Ground-state energy of a 3:1:1 mixture of parallel dipoles with Z = 1, 3 and 4 in 2 dimensions

Classical parallel dipoles of the species P, Q and R, with moments Z = 1, 3 and 4, fill a plane in the proportions 3:1:1. The pair energy is Z_i Z_j/r³. The dipoles are normal to the plane, and there is one per unit area on average. Bound E₀, the infimum of the energy per formula unit P₃QR over all periodic arrangements, with any cell.

Bounds are rounded outwards (lower ones down, upper ones up). Gaps and other differences come from the printed bounds.

Write 1/r³ = (2/√π) ∫ √τ exp(−τr²) dτ. Each Gaussian is nonnegative and so is its transform, so it contributes at least the larger of 0 and ½[20π/τ − 28], from the mean density and ΣZ² = 28. They cross at τ = (5/7)π. Integrating gives Onsager's smearing bound, E₀ ≥ (4π/3) × 28 × (5/7)^(3/2) ≥ 70.8.

A crystal with the energy ε per particle at density 1 has ερ^(3/2) at density ρ. Coexisting crystals at equal pressure then have the mean energy ⟨ε^(2/5)⟩^(5/2), so the table gives ε^(2/5). It has the pure crystals and the best compounds tried (overall or for this composition), whose free parameters are tuned within a range.
formula | structure type | if unmixed | change | value, at most
P | triangular | – | – | 1.816362
Q | triangular | – | – | 4.374208
R | triangular | – | – | 5.506180
PR | checkerboard | 3.661271 | −0.023 | 3.638550
PR | alternating rows (b/a = 1.3) | 3.661271 | −0.015 | 3.645834
PQ₂ | double rows (b/a = 4.1) | 3.521593 | −0.0059 | 3.515678
P₂Q | double rows (b/a = 2.43) | 2.668977 | −0.012 | 2.657267
P₂R | double rows (b/a = 2.58) | 3.046301 | −0.027 | 3.019092
P₂R | centred honeycomb | 3.046301 | −0.022 | 3.024315
P₄Q | squares in squares | 2.327931 | −0.011 | 2.317304
P₄R | squares in squares | 2.554326 | −0.023 | 2.531589
The lowest combination with the right composition is (1/3) P₂Q + P₂R + (1/3) PQ₂, with E ≤ 80.968. Here P₂Q is c2mm with a = 1.468 and b/a = 2.429, P at (0, 0.306), Q at (0, 0). Here P₂R is c2mm with a = 1.518 and b/a = 2.58, P at (0, 0.298), R at (0, 0). Here PQ₂ is c2mm with a = 1.299 and b/a = 4.101, Q at (0, 0.352), P at (0, 0).

More generally, replace each pair energy by a smooth h_ij(r) that is no larger. If the matrix of Fourier transforms ĥ_ij(k) is positive semidefinite, the sum of h over all pairs and self-pairs is a sum of squares over k, so keeping k = 0 alone gives E₀ ≥ [Σ n_i n_j ĥ_ij(0)/5 − Σ n_i h_ii(0)]/2, where n = 3, 1, 1. A semidefinite program takes h_ij as a Gaussian-smoothed pair energy plus a polynomial in r² times a Gaussian, and interval arithmetic verifies it. Its dual is the relaxed optimum, a set of neighbour shells (uncertified, and counted only above 0.02 neighbours) that no crystal need have. The table has the nearest shell of the pairs with R. Gaps are relative to the size of the upper bound.
method | R around P | R around Q | R around R | lower bound | gap | seconds (per Gaussian width)
Gaussians | – | – | – | 70.8 | 13% | –
degree 3 | 2.46 at 1.15 | 1.09 at 1.41 | – | 80.128 | 1.0% | 0.9
degree 7 | 2.22 at 1.12 | 3.53 at 2.11 | 1.19 at 1.46 | 80.562 | 0.50% | 1.5
degree 15 | 2.06 at 1.12 | 1.39 at 1.35 | 5.64 at 2.08 | 80.592 | 0.46% | 4.7
degree 25 | 2.06 at 1.12 | 1.4 at 1.35 | 5.57 at 2.08 | 80.593 | 0.46% | 12
So 80.593 ≤ E₀ ≤ 80.968. For comparison, P₂Q has 2 P around P at 0.84, 2 Q around P at 1.01 and 2 Q around Q at 1.47; P₂R has 2 P around P at 0.85, 2 R around P at 1.10 and 2 R around R at 1.52; PQ₂ has 2 P around P at 1.30, 4 Q around P at 1.02 and 2 Q around Q at 1.27.

Do the species mix? For one species with Z = 1 at density 1, the same method proves an energy ε of at least 4.4463725 per particle. By scaling, a fully separated state, whatever its crystals, has E ≥ 5[Σ n (Z²ε)^(2/5)/5]^(5/2) ≥ 82.293, and the pure crystals above give E ≤ 82.294. The combination above is lower, so mixing saves between 1.325 and 1.701 per formula unit.